Ising model on the hyperkagome lattice, with J₁, J₂, J₂′, J₂‴ and h

The infinite hyperkagome lattice has sites (1,−1,−1), (2,0,−1), (−1,1,−1), (1,0,0), (0,1,0), (−1,2,0), (−1,−1,1), (0,0,1), (2,2,1), (0,−1,2), (2,1,2), (1,2,2), repeated with periods (4,0,0), (0,4,0) and (0,0,4), with metric R² = x² + y² + z². Each site has a spin σ = ±1, and H = Σ J σᵢσⱼ − Σ h σᵢ, counting each pair once, with couplings labelled by symmetry class.

class | R² | example | pairs per site
1 | 2 | (1,0,0) to (0,1,0) | 2
2 | 6 | (2,0,−1) to (0,1,0) | 2
2′ | 6 | (1,0,0) to (−1,−1,1) | 1
2‴ | 6 | (1,0,0) to (2,2,1) | 1

Bound the ground-state energy per site, E₀, for (J₁, J₂, J₂′, J₂‴, h) = (6, −1, 2, 2, 1), (10, 8, 10, 8, 47) and (8, 3, 1, −2, 13).

With spatial averages M = ⟨σ⟩ and C = ⟨σᵢσⱼ⟩, the energy per site is E = 2J₁C₁ + 2J₂C₂ + J₂′C₂′ + J₂‴C₂‴ − hM. An inequality that holds in every state of a small cluster can be averaged over all the cluster's symmetry images. That makes it a linear constraint on these moments in any configuration, periodic or not. Below, a, b, c, … are the values on a cluster's sites, in order, and brackets give the classes of their pairs. Each step adds a constraint that the last optimum violates, and minimizes E again. The steps were picked from a wider search, with the final certificate known.

For (6, −1, 2, 2, 1), E = −M + 12C₁ − 2C₂ + 2C₂′ + 2C₂‴. Term by term, E ≥ −19 at the moments (M, C₁, C₂, C₂′, C₂‴) = (1, −1, 1, −1, −1).
On the pair a (1,0,0), b (2,2,1) [in class 2‴], L₁ = ⟨(1−a)(1−b)⟩ = 1 − 2M + C₂‴ ≥ 0. It was −2 at the last optimum; now linear programming gives E ≥ −18 at (0, −1, 1, −1, −1).
On the equilateral triangle a (1,0,0), b (0,1,0), c (0,0,1) [all pairs in class 1], ⟨(a+b+c)²⟩ = 3 + 6C₁ ≥ 1, as the sum is odd, so L₂ = 1 + 3C₁ ≥ 0. It was −2; now E ≥ −10 at (0, −1/3, 1, −1, −1).
On (−1,2,0), (0,0,1), (−2,1,2) [ab, ac in class 2; bc in 2‴], (b+c−a)² ≥ 1 gives L₃ = 1 − 2C₂ + C₂‴ ≥ 0. It was −2; now E ≥ −8 at (0, −1/3, 0, −1, −1).
On (1,−1,−1), (1,0,0), (0,1,0) [ab, bc in 1; ac in 2′], (a+b+c)² ≥ 1 gives L₄ = 1 + 2C₁ + C₂′ ≥ 0. It was −2/3; now E ≥ −20/3 at (0, −1/3, 0, −1/3, −1).
The certificate is E + 20/3 = (1/2)L₁ + (8/3)L₂ + L₃ + 2L₄ + (1/2)(1 + C₂‴), in which no term is negative. From above, a search of periodic cells suggests σ = −1 only at (0,−1,−2), (1,2,−2), (0,3,−2), (2,5,−2), (2,0,−1), (3,−2,0), (1,0,0), (3,2,0), (1,4,0), (0,5,0), (0,0,1), (3,3,1), (1,2,2), (2,5,2), (1,−1,3), (2,0,3), (3,1,3), (1,3,3), (3,5,3), (0,5,4), (2,−2,5), (0,0,5), (2,2,5), (3,3,5), with periods (4,0,0), (0,8,0), (0,0,8) (48-site cell). Per cell 64 of 96, 48 of 96, 32 of 48 and 48 of 48 pairs are antiparallel, which matches the optimum, so E₀ = −20/3.
Relative to the ordering energy (a uniformly random configuration’s energy minus this one’s), 20/3, the gap went 185%, 170%, 50%, 20%, 0, and dropping one constraint reopens it to 15% (L₁), 80% (L₂), 30% (L₃) or 20% (L₄). For general couplings the multipliers are h/2 on L₁, (2J₁ − 2J₂′)/3 on L₂, −J₂ on L₃, J₂′ on L₄ and (2J₂ + 2J₂‴ − h)/2 on (1 + C₂‴). Varying h alone, the proof holds for 0 ≤ h ≤ 2.

For (10, 8, 10, 8, 47), E = −47M + 20C₁ + 16C₂ + 10C₂′ + 8C₂‴. With L₁ to L₄, E ≥ −65 at (1, −1/3, −1, −1/3, 1).
On (1,0,0), (0,1,0) [in class 1], L₅ = ⟨(1−a)(1−b)⟩ = 1 − 2M + C₁ ≥ 0. It was −4/3; now E ≥ −99/2 at (1/2, 0, −1, −1, 0).
On the sites of L₃, (a+b+c)² ≥ 1 gives L₆ = 1 + 2C₂ + C₂‴ ≥ 0. It was −1; now E ≥ −45 at (1, 1, −1, −1, 1).
On (1,0,0), (−1,−1,1) [in class 2′], L₇ = ⟨(1−a)(1−b)⟩ = 1 − 2M + C₂′ ≥ 0. It was −2; now E ≥ −101/3 at (1/3, −1/3, −1, −1/3, 1).
On (2,0,−1), (0,1,0) [in class 2], L₈ = ⟨(1−a)(1−b)⟩ = 1 − 2M + C₂ ≥ 0. It was −2/3, but (1/3, −1/3, −1/3, −1/3, −1/3) still reaches −101/3.
On the tetrahedron a (1,0,0), b (0,1,0), c (−1,−1,1), d (0,0,1) [ab, ad, bd, cd in 1; bc in 2; ac in 2′], ⟨(a+b+c+d−1)²⟩ = 5 − 8M + 8C₁ + 2C₂ + 2C₂′ ≥ 1, so L₉ = 2 − 4M + 4C₁ + C₂ + C₂′ ≥ 0. It was −4/3; now E ≥ −27 at (1/3, 0, −1/3, −1/3, −1/3).
On a (−2,0,−1), b (−1,1,−1), c (1,0,0), d (0,1,0), e (−1,2,0), f (−1,−1,1), g (0,0,1), add these lines, whose means follow the arrows:
  −(a + f) − 2(b + c + d + e + g) → −12M
  bd + be + cd + cg + de + dg → 6C₁
  ad + bc + df + eg → 4C₂
  ae + bg + cf → 3C₂′
  af → C₂‴
Over 2⁷ states the least sum is −6, so L₁₀ = 6 − 12M + 6C₁ + 4C₂ + 3C₂′ + C₂‴ ≥ 0. It was −2/3; now E ≥ −223/9 at (1/3, −1/9, −1/3, 1/9, −1/3).
The certificate is E + 223/9 = (61/18)L₁ + (23/18)L₆ + (1/9)L₈ + (10/3)L₁₀. Take σ = −1 only where 6x + z ≡ 0, 2, 3, 5 mod 12 (36-site cell). Per cell 40 of 72, 48 of 72, 16 of 36 and 24 of 36 pairs are antiparallel, which matches the optimum, so E₀ = −223/9.
Relative to the ordering energy, 223/9, the gap went 162%, 99.8%, 82%, 36%, 36%, 9.0%, 0, and dropping one constraint reopens it to 14% (L₁), 10% (L₆), 0.90% (L₈) or 9.0% (L₁₀). The simpler choice of σ = −1 only where x + y + z ≡ 3 mod 4 (12-site cell) has moments (1/2, 0, 0, 0, 0), so the certificate's nonzero term is L₆ = 1, and it lies (23/18)·1 = 23/18 above the lower bound.

For (8, 3, 1, −2, 13), E = −13M + 16C₁ + 6C₂ + C₂′ − 2C₂‴. With L₁ to L₁₀, E ≥ −13 at (0, −1/3, −1, 1/3, 1).
On (1,0,0), (2,−2,1), (0,0,1) [ac in 1; ab in 2‴; bc in a further class 3, with R² = 8], (a−b+c)² ≥ 1 gives 1 + C₁ − C₂‴ − C₃ ≥ 0. On a (1,−1,−1), b (−1,1,−1), c (1,0,0), d (0,1,0), e (−1,−1,1), f (0,0,1) [ac, bd, cd, cf, df, ef in 1; af, bc, de in 2; ad, bf, ce in 2′; ab, ae, be in 3], ⟨(a+b+c+d+e+f−1)²⟩ = 7 − 12M + 12C₁ + 6C₂ + 6C₂′ + 6C₃ ≥ 1, so 1 − 2M + 2C₁ + C₂ + C₂′ + C₃ ≥ 0. Adding these two cancels C₃ and leaves L₁₁ = 2 − 2M + 3C₁ + C₂ + C₂′ − C₂‴ ≥ 0. It was −2/3; now E ≥ −38/3 at (1/3, −1/3, −1/3, 1, 1).
On a (1,−1,−1), b (2,0,−1), c (3,1,−1), d (1,0,0), e (0,1,0), f (3,2,0), g (0,0,1), k (2,2,1), l (3,3,1), m (2,1,2), o (1,2,2), add:
  −(a + l) − 3(d + k) − 4(b + c + e + f + m) → −28M
  5(bd + de + fk + km) + 4(bc + cf) + 2(ad + dg + kl + ko) + ab + eg + fl + mo → 40C₁
  4(be + fm) + 2(cd + ck) + ag + lo → 14C₂
  ae + lm → 2C₂′
  −(eo + gm) − 2dk → −4C₂‴
  2em − (do + gk) → 0, in a further class 3″, with R² = 8
Over 2¹¹ states the least sum is −24, so L₁₂ = 12 − 14M + 20C₁ + 7C₂ + C₂′ − 2C₂‴ ≥ 0. It was −8/3; now E ≥ −182/17 at (7/17, −3/17, −3/17, 9/17, 1).
On the sites of L₁₂, add:
  −(a + l) − 2(d + k) − 3(e + m) − 4(b + c + f) → −24M
  4(bc + bd + cf + fk) + 3(de + km) + ab + ad + dg + fl + kl + ko → 28C₁
  3(be + fm) + 2(cd + ck) + ag + lo → 12C₂
  −(eo + gm) − 2dk → −4C₂‴
  2em − (do + gk) → 0, in class 3″
Over 2¹¹ states the least sum is −20, so L₁₃ = 5 − 6M + 7C₁ + 3C₂ − C₂‴ ≥ 0. It was −4/17; now E ≥ −94/9 at (1/3, −1/3, 1/9, 5/9, 1).
On (1,0,0), (−1,2,0), (2,2,1) [ac in 2‴; ab in a further class 3′, with R² = 8; bc in a further class 4, with R² = 10], (b+c−a)² ≥ 1 gives 1 − C₂‴ − C₃′ + C₄ ≥ 0. On a (1,0,0), b (0,1,0), c (−1,2,0), d (0,0,1) [ab, ad, bc, bd in 1; cd in 2; ac in 3′], ⟨(a+b+c+d−1)²⟩ = 5 − 8M + 8C₁ + 2C₂ + 2C₃′ ≥ 1, so 2 − 4M + 4C₁ + C₂ + C₃′ ≥ 0. On the tetrahedron a (2,0,−1), b (−1,1,−1), c (1,0,0), d (0,1,0) [ac, bd, cd in 1; ad, bc in 2; ab in a further class 4′, with R² = 10], ⟨(a+b+c+d−1)²⟩ = 5 − 8M + 6C₁ + 4C₂ + 2C₄′ ≥ 1, so 2 − 4M + 3C₁ + 2C₂ + C₄′ ≥ 0. On a (1,−1,−1), b (−2,0,−1), c (1,0,0), d (0,1,0), e (−1,−1,1), f (0,0,1) [ac, cd, cf, df, ef in 1; af, bd, de in 2; ad, ce in 2′; be in 2‴; ae, bf in 3; ab in 4; bc in 4′], ⟨(a−b+c+d+e+f−1)²⟩ = 7 − 8M + 10C₁ + 2C₂ + 4C₂′ − 2C₂‴ − 2C₄ − 2C₄′ ≥ 1, so 3 − 4M + 5C₁ + C₂ + 2C₂′ − C₂‴ − C₄ − C₄′ ≥ 0. Adding these four cancels C₃′, C₄ and C₄′ and leaves 8 − 12M + 12C₁ + 4C₂ + 2C₂′ − 2C₂‴ ≥ 0, or L₁₄ = 4 − 6M + 6C₁ + 2C₂ + C₂′ − C₂‴ ≥ 0. It was −2/9; now E ≥ −52/5 at (1/5, −1/5, −3/5, 1/5, 3/5).
On a cluster of 13 sites, optimized weights (not listed), checked on all 2¹³ states, give L₁₅ = 28 − 38M + 41C₁ + 18C₂ + 3C₂′ − 4C₂‴ ≥ 0. It was −2/5; now E ≥ −457/44 at (9/44, −5/22, −1/2, 3/11, 15/22).
The certificate is E + 457/44 = (5/88)L₁₁ + (3/8)L₁₂ + (13/22)L₁₃ + (41/88)L₁₄ + (3/88)L₁₅. Take σ = −1 only at (1,2,−6), (1,−1,−5), (1,3,−5), (0,1,−4), (0,−1,−2), (2,1,−2), (−3,2,−2), (0,3,−2), (2,0,−1), (−1,1,−1), (−5,−2,0), (5,0,0), (−4,1,0), (−5,2,0), (3,2,0), (−1,−1,1), (3,−1,1), (0,0,1), (−1,3,1), (7,3,1), (0,4,1), (−2,1,2), (6,1,2), (1,2,2), (4,3,2), (2,5,2), (1,−1,3), (−2,0,3), (−5,1,3), (3,1,3), (3,5,3), (0,1,4), (4,1,4), (2,2,5), (2,0,7), (1,3,7), (0,0,9), with periods (4,4,−4), (−4,4,4), (8,4,8) (96-site cell). Per cell 128 of 192, 120 of 192, 18 of 96 and 28 of 96 pairs are antiparallel, and the moments are (11/48, −1/3, −1/4, 5/8, 5/12), so −457/44 ≤ E₀ ≤ −481/48. The gap, (5/88)·(1/2) + (3/8)·(1/6) + (13/22)·(1/8) + (41/88)·(1/3) + (3/88)·(4/3) = 193/528, comes from L₁₁ = 1/2, L₁₂ = 1/6, L₁₃ = 1/8, L₁₄ = 1/3 and L₁₅ = 4/3. The search did not close it.
Relative to the ordering energy, 481/48, the gap went 30%, 26%, 6.8%, 4.2%, 3.8%, 3.6%, and dropping one constraint widens it to 3.9% (L₁₁), 5.0% (L₁₂), 5.8% (L₁₃), 4.2% (L₁₄) or 3.8% (L₁₅). The simpler choice of σ = −1 only at (2,1,−2), (0,3,−2), (−1,1,−1), (−1,−2,0), (3,−2,0), (1,0,0), (4,1,0), (1,4,0), (0,0,1), (2,2,1), (−1,3,1), (1,−2,2), (−2,1,2), (5,2,2), (2,0,3), (1,3,3), (0,0,5), with periods (4,4,4), (4,−4,4), (−4,4,4) (48-site cell) has moments (7/24, −1/3, −1/12, 2/3, 5/12), so the certificate's nonzero terms are L₁₁ = 7/12, L₁₂ = 1/2, L₁₃ = 1/4, L₁₄ = 1/3 and L₁₅ = 25/12, and it lies (5/88)·(7/12) + (3/8)·(1/2) + (13/22)·(1/4) + (41/88)·(1/3) + (3/88)·(25/12) = 157/264 above the lower bound.

The searches whose results were kept took 3 s.